Two electrons in an oblate quantum dot

Two electrons in a trap with frequencies 1, 1 and 2 have the relative Hamiltonian H = p² + ¼[x² + y² + 4z²] + λ/r on ℝ³, in oscillator units, with λ = 20. E₁ ≤ E₂ ≤ … are its triplet levels that are even in z, with angular momentum 1 about that axis.

Bounds, including ρ, are rounded outwards (lower ones down, upper ones up). Gaps come from the printed numbers.

At λ = 0, the levels 2(i + ½) + (j + 1), with i even and j = 1, 3, …, begin with 3 at (0, 1), 5 at (0, 3), 7 at (0, 5), 7 at (2, 1), 9 at (0, 7), 9 at (2, 3), 11 at (0, 9), 11 at (2, 5), 11 at (4, 1) and 13 at (0, 11). The tangent 20/r ≥ 30/3.56 − 10r²/3.56³ takes 0.88656 off each squared trap frequency, leaving modes 1.7645 and 0.3368. So E₁ ≥ 9.982 from 8.4270 + 0.5 × 1.7645 + 2 × 0.3368 and E₂ ≥ 10.656 from 8.4270 + 0.5 × 1.7645 + 4 × 0.3368.

Trial functions are rᵏ Y(l, m = 1) exp(−0.35r²), with θ the angle from the z axis and |l| ≤ k ≤ D. H sends rᵏ to [l(l + 1) − k(k + 1)]rᵏ⁻² + λrᵏ⁻¹ + (1.4k + 2.1)rᵏ + (−0.24 + 0.75 cos²θ)rᵏ⁺², and between l = 1, 3 and 5, cos²θ has diagonal 1/5, 7/15, 19/39 and couplings √(8/175) and √(40/693).

Levels rise with λ, and if Eₙ₊₁ ≥ ρ, a state with mean η < ρ and variance σ² proves Eₙ ≥ η − σ²/(ρ − η). So start from E₁₀ ≥ 13, and raise λ while the Ritz value of E₉ (D = 28) stays under that.
λ | Ritz values just below η | η − σ²/(ρ − η) | from here on
4.5 | 10.57, 10.82, 12.42, 12.64 | 12.7922 − (2.4×10⁻⁸)/(13 − 12.7922) | E₉ ≥ 12.792
4.5 | 8.96, 10.57, 10.82, 12.42 | 12.64105 − (1.75×10⁻⁸)/(12.792 − 12.64105) | E₈ ≥ 12.641
5 | 8.96, 9.17, 10.74, 11.01 | 12.5714 − (1.8×10⁻⁹)/(12.641 − 12.5714) | E₇ ≥ 12.571
9 | 8.75, 10.40, 10.67, 12.07 | 12.4618 − (5.8×10⁻⁹)/(12.571 − 12.4618) | E₆ ≥ 12.461
10 | 7.38, 9.11, 10.75, 11.02 | 12.3887 − (5.4×10⁻¹⁰)/(12.461 − 12.3887) | E₅ ≥ 12.388
14 | 8.74, 10.46, 12.07 | 12.3463 − (6.2×10⁻¹⁰)/(12.388 − 12.3463) | E₄ ≥ 12.346
14.5 | 8.91, 10.62 | 12.2307 − (2.6×10⁻¹⁰)/(12.346 − 12.2307) | E₃ ≥ 12.23
19.5 | 10.43 | 12.1437 − (8.4×10⁻¹¹)/(12.23 − 12.1437) | E₂ ≥ 12.143

At λ = 20, take ρ = 12.143. The same inequality, Temple's, now bounds E₁ from the unrounded η and σ². E₁'s gap is relative to its Coulomb shift 7.58.
D | functions | E₁ | σ² for E₁ | gap | time
4 | 6 | [8.71, 11.07] | 2.5 | 31% | 6 ms
6 | 12 | [10.20, 10.68] | 0.69 | 6.3% | 10 ms
8 | 20 | [10.504, 10.592] | 0.13 | 1.2% | 10 ms
12 | 42 | [10.5764, 10.5777] | 0.0019 | 0.017% | 20 ms
16 | 72 | [10.5774755, 10.5774843] | 1.4×10⁻⁵ | 0.00012% | 30 ms
24 | 156 | [10.577483539, 10.577483540] | 2.7×10⁻¹⁰ | 1.3×10⁻⁸% | 90 ms
For E₁ alone, ρ = 10.656 would have served too. E₁'s trial state has weights 0.7219, 0.2256, 0.0454, 0.0064, 0.0007 in l = 1, 3, 5, 7, 9, and under 0.0001 in each other l.